An entropy bound for a polygonal well

A particle in the plane has H = −∇² + N² (ħ²/2m = 1), where N = max[2x + y, −2x, 2x − 3y, 3x − 2y]. Enclose its lowest energy E₀.

Bounds are rounded outwards (lower ones down, upper ones up). Percentage gaps come from the rounded numbers as printed.

Cut the polygon N ≤ 1 into triangles from the origin. The polygon's sides are
  2x + y = 1 from (3/7, 1/7) to (−1/2, 2): area 13/28, |∇N|² = 5
  −2x = 1 from (−1/2, 2) to (−1/2, −2/3): area 2/3, |∇N|² = 4
  2x − 3y = 1 from (−1/2, −2/3) to (1/5, −1/5): area 7/60, |∇N|² = 13
  3x − 2y = 1 from (1/5, −1/5) to (3/7, 1/7): area 2/35, |∇N|² = 13
So its area is A = 13/28 + 2/3 + 7/60 + 2/35 = 137/105, and |∇N|² has the mean μ = (65/28 + 8/3 + 91/60 + 26/35)/(137/105) = 761/137.

The logarithmic Sobolev inequality and Gibbs's principle give βE₀ ≥ 2 + ln(πβ/Z) for every β > 0, where Z = ∫exp(−βN²) = A/β. The best β makes the right side 2. The logarithmic Sobolev bound is E₀ ≥ 2√(π/A) = 2√(105π/137) = 2√14385·√π/137 > 3.10.

The state exp(−aN²/2) has the energy μa + 1/a. The best width of the trial state gives E₀ ≤ 2√μ = 2√(761/137) = 2√104257/137 < 4.72.

So 3.10 ≤ E₀ ≤ 4.72, a gap of 34% of the upper bound. A grid gives about 3.59 (uncertified).